Seven quantum particles joined as a network of 20 bonds: bounds from springs

Seven distinguishable particles of mass 1, except that number 7 has mass 10, move in the two-dimensional continuum at zero total momentum. They are bonded along 12, 13, 14, 16, 17, 23, 24, 25, 26, 27, 34, 35, 36, 37, 45, 46, 47, 56, 57, 67, and H = Σpᵢ²/2mᵢ + Σ_bonds v(r), with ħ = 1. Bound the ground-state energy E for v = −1/r and v = r.

Bounds are rounded outwards (lower ones down, upper ones up), and the constants in their formulas in the safe direction. Percentages come from the printed numbers.

If the kinetic energy is at least Σap², with each p conjugate to its bond, then E is at least the sum of the lowest levels e(a) of ap² + v. The naive split divides each particle's 1/2m equally among its bonds. Any springs kr²/2 on the bonds give a split that wastes nothing: if their ground state has ⟨r²⟩ = D on a bond, then a = kD²/2 and p = Σₗ⟨rₗ·r⟩pₗ/⟨r²⟩ (optimized Hall–Post). In the tables D, a and e are rounded down in turn, and sums count each bond of a row. For k = 1 the normal modes' z = ω² solve (5z − 8)(z − 5)(z − 7)⁴ = 0, and are 1.60, 5, 7, 7, 7, 7, so Σω = ΣD ≈ 14.08.
bonds | naive a | D | a
12, 13, 14, 16, 25, 35, 45, 56 | 1/10 + 1/12 = 11/60 | 0.79055 | 0.31248
17, 57 | 1/10 + 1/120 = 13/120 | 0.56041 | 0.15702
23, 24, 26, 34, 36, 46 | 1/12 + 1/12 = 1/6 | 0.75592 | 0.28570
27, 37, 47, 67 | 1/12 + 1/120 = 11/120 | 0.52578 | 0.13822

For v = −1/r, scaling gives e(a) = −1/a. The best springs obey k ∝ 1/D^(3/2), solved by iteration (0.06 s) and rounded.
bond | naive e | e at k = 1 | tuned k | D | a | e
12 (×8) | −5.455 | −3.201 | 0.45 | 1.0814 | 0.2631 | −3.801
17 (×2) | −9.231 | −6.369 | 0.86 | 0.7049 | 0.2136 | −4.682
23 (×6) | −6.000 | −3.501 | 0.5 | 1.0127 | 0.2563 | −3.902
27 (×4) | −10.910 | −7.235 | 1 | 0.6363 | 0.2024 | −4.941
Summing over bonds gives E ≥ −141.742 (naive), −88.292 (k = 1) and −82.948 (tuned k). Parabolas α + 15 kr²/2 that touch v lie above it, so envelope theory gives Σα + Σω ≤ −62.128 + 10.690 × √15, and E ≤ −20.725. A Gaussian with variances sD has ⟨H⟩ ≤ 2.6723/s − 26.384/√s, so E ≤ −65.123 at s = 0.041. Write it as exp(−ρ²/4s). Any function of this hyperradius ρ sees at most −0.89077∇² − 85.542/ρ in 12 dimensions, the operator that reproduces those terms, so E ≤ −67.890.
Thus −82.948 ≤ E ≤ −67.890. Relative to the best upper bound, the three splits fall short by 109%, 30% and 22%, and the envelope misses by 69%. Tuning the springs closes 26% of the gap left at k = 1.

For v = r, scaling gives e(a) ≥ 1.73721 a^(1/3). The best springs obey k ∝ 1/√D, solved by iteration (0.06 s) and rounded.
bond | naive e | e at k = 1 | tuned k | D | a | e
12 (×8) | 0.986 | 1.1788 | 0.8 | 0.86658 | 0.30038 | 1.1634
17 (×2) | 0.828 | 0.9372 | 0.96 | 0.59740 | 0.17130 | 0.9648
23 (×6) | 0.956 | 1.1441 | 0.82 | 0.82478 | 0.27890 | 1.1350
27 (×4) | 0.783 | 0.8982 | 1 | 0.55557 | 0.15432 | 0.9318
Summing over bonds gives E ≥ 18.412 (naive), 21.7622 (k = 1) and 21.7740 (tuned k). Parabolas α + 1.48 kr²/2 that touch v lie above it, so envelope theory gives Σα + Σω ≤ 7.906 + 12.974 × √1.48, and E ≤ 23.690. A Gaussian with variances sD has ⟨H⟩ ≤ 3.2434/s + 21.838 √s, so E ≤ 21.857 at s = 0.445. Functions of its hyperradius see at most −1.0812∇² + 6.4367 ρ in 12 dimensions, so E ≤ 21.837.
Thus 21.7740 ≤ E ≤ 21.837. Relative to the best upper bound, the three splits fall short by 16%, 0.34% and 0.29%, and the envelope misses by 8.5%. Tuning the springs closes 16% of the gap left at k = 1.